Local energies of the Ising chain with a Dzyaloshinskii–Moriya term

Each site n ∈ ℤ has a spin ½, with Pauli matrices Xₙ, Yₙ, Zₙ, and

H = Σₙ [−ZₙZₙ₊₁ + XₙZₙ₊₁ − ZₙXₙ₊₁ − 0.5 Xₙ].

Bound the ground-state energy per site, e, by Barta's inequality with Jastrow functions.

Bounds are rounded outwards (lower ones down, upper ones up), but a fraction's decimal after ≈ is rounded to the nearest. Gaps come from the printed bounds.

No pattern of turns by π about z, repeating every one or two sites, makes all off-diagonal elements negative. So replace each by minus its size, which gives an energy e′ ≤ e. The gaps below include e − e′. The ground state is then nonnegative, so for any ψ > 0, e′ is an average of the local energy Hψ/ψ per site over configurations, and at least its minimum.

For ψ = 1 the local energy is −1.5 on the repeated pattern ↑, 0.5 on ↑↓, −7/6 on ↑↑↓, −1.25 on ↑↑↑↓ and −2 on ↑↑↓↓, and a search of all patterns finds nothing lower than −2.

For ψ = Πₙ u^((1/2) ZₙZₙ₊₁) v^((1/2) ZₙZₙ₊₂), lowering Zₙ multiplies ψ by u^(−Zₙ₋₁ − Zₙ₊₁) v^(−Zₙ₋₂ − Zₙ₊₂) (with the values before the move).

pattern | local energy | at u = 2, v = 8/9
↑ | −1 − 0.5u⁻²v⁻² | −1.1582
↑↓ | 1 − 0.5u²v⁻² | −1.5313
↑↑↓ | −1 − (1/6)u²v² | −1.5267
↑↑↑↓ | −0.125(u⁻²v² + u²v²) − v⁻² | −1.6854
↑↑↓↓ | −2v² | −1.5802
↑↑↑↓↓↓ | −5/3 − (1/6)u⁻²v² | −1.6996
↑↑↑↓↑↓↓↓ | −0.375 − 0.125(u⁻²v² + u²) − 0.625v⁻² | −1.6907

Each piece of the local energy depends on at most five consecutive spins, so a configuration is a path through overlapping words, and the lowest is a cycle. The table shows a few, including the lowest from a search of them all, the pattern ↑↑↑↓↓↓, so e ≥ −413/243 ≈ −1.6996.

For ψ = Πₙ u^((1/2) ZₙZₙ₊₁) v^((1/2) ZₙZₙ₊₂) w^((1/2) ZₙZₙ₊₃), lowering Zₙ multiplies ψ by u^(−Zₙ₋₁ − Zₙ₊₁) v^(−Zₙ₋₂ − Zₙ₊₂) w^(−Zₙ₋₃ − Zₙ₊₃).

pattern | local energy | at u = 23/14, v = 15/17, w = 21/22
↑ | −1 − 0.5u⁻²v⁻²w⁻² | −1.2612
↑↓ | 1 − 0.5u²v⁻²w² | −0.5793
↑↑↓ | 1/3 − (4/3)w⁻² − (1/6)u²v²w⁻² | −1.5144
↑↑↑↓ | −0.125(u⁻²v²w⁻² + u²v²w²) − v⁻² | −1.5633
↑↑↑↑↓ | −0.2 − 0.2u⁻² − 0.8v⁻²w⁻² − 0.1u²v²w² | −1.5933
↑↑↑↓↓ | −1 − 0.1u⁻²v²w² − 0.8v²w² | −1.5938
↑↑↑↑↓↓ | −1/3 − (1/6)u⁻²w² − (2/3)(w⁻² + v²w²) | −1.5942
↑↑↑↓↓↓ | −1/3 − (1/6)u⁻²v²w² − (4/3)w² | −1.5920

With words of seven spins, the search finds no cycle below the pattern ↑↑↑↑↓↓, so e ≥ −1.5942.

A matrix-product state of bond dimension 32 gives e ≤ −1.464. Each row below optimizes one factor for every product of z components of its type. The factors printed above were simplified, so a row of the same type can do better. A gap is the distance to −1.464 as a fraction of |e| ≈ 1.464.

products | factors | e ≥ | gap | some lowest patterns | time
one site | 1 | −2 | 37% | ↑↑↓↓ | 0.01 s
pairs, distance ≤ 1 | 2 | −2 | 37% | ↑↑↓↓ | 0.01 s
pairs, distance ≤ 2 | 3 | −1.699 | 16% | ↑↑↓↓, ↑↑↑↓↓↓, ↑↑↑↓↑↓↓↓ | 0.01 s
pairs, distance ≤ 3 | 4 | −1.594 | 8.9% | ↑↑↑↑↓, ↑↑↑↓↓, ↑↓↓↓↓ | 0.01 s
pairs, distance ≤ 4 | 5 | −1.591 | 8.7% | ↑↑↑↑↓, ↑↑↑↓↓, ↑↓↓↓↓ | 0.01 s
pairs, distance ≤ 5 | 6 | −1.589 | 8.5% | ↑↑↑↑↓↓, ↑↑↑↓↓↓, ↑↑↓↓↓↓ | 0.03 s
pairs, distance ≤ 6 | 7 | −1.588 | 8.5% | ↑↑↑↑↓↓↑↑↓↓↓, ↑↑↑↑↓↓↑↑↓↓↓↓ | 0.09 s
degree ≤ 4, distance ≤ 4 | 15 | −1.557 | 6.4% | ↑↑↑↓↓, ↑↑↓↓↓, ↑↑↑↑↑↓ | 0.09 s
degree ≤ 4, distance ≤ 5 | 26 | −1.551 | 5.9% | ↑, ↓, ↑↓ | 0.6 s

So local energies and that state give −1.551 ≤ e ≤ −1.464. The lower bound comes from the optimized factors of the row “degree ≤ 4, distance ≤ 5”, by a separate certificate that is not printed. For comparison, locally translation-invariant density matrices on six spins give e ≥ −1.516 (0.2 s), a gap of 0.052, which is 1.7 times narrower than the 0.087 of local energies. Altogether, with those density matrices, −1.516 ≤ e ≤ −1.464.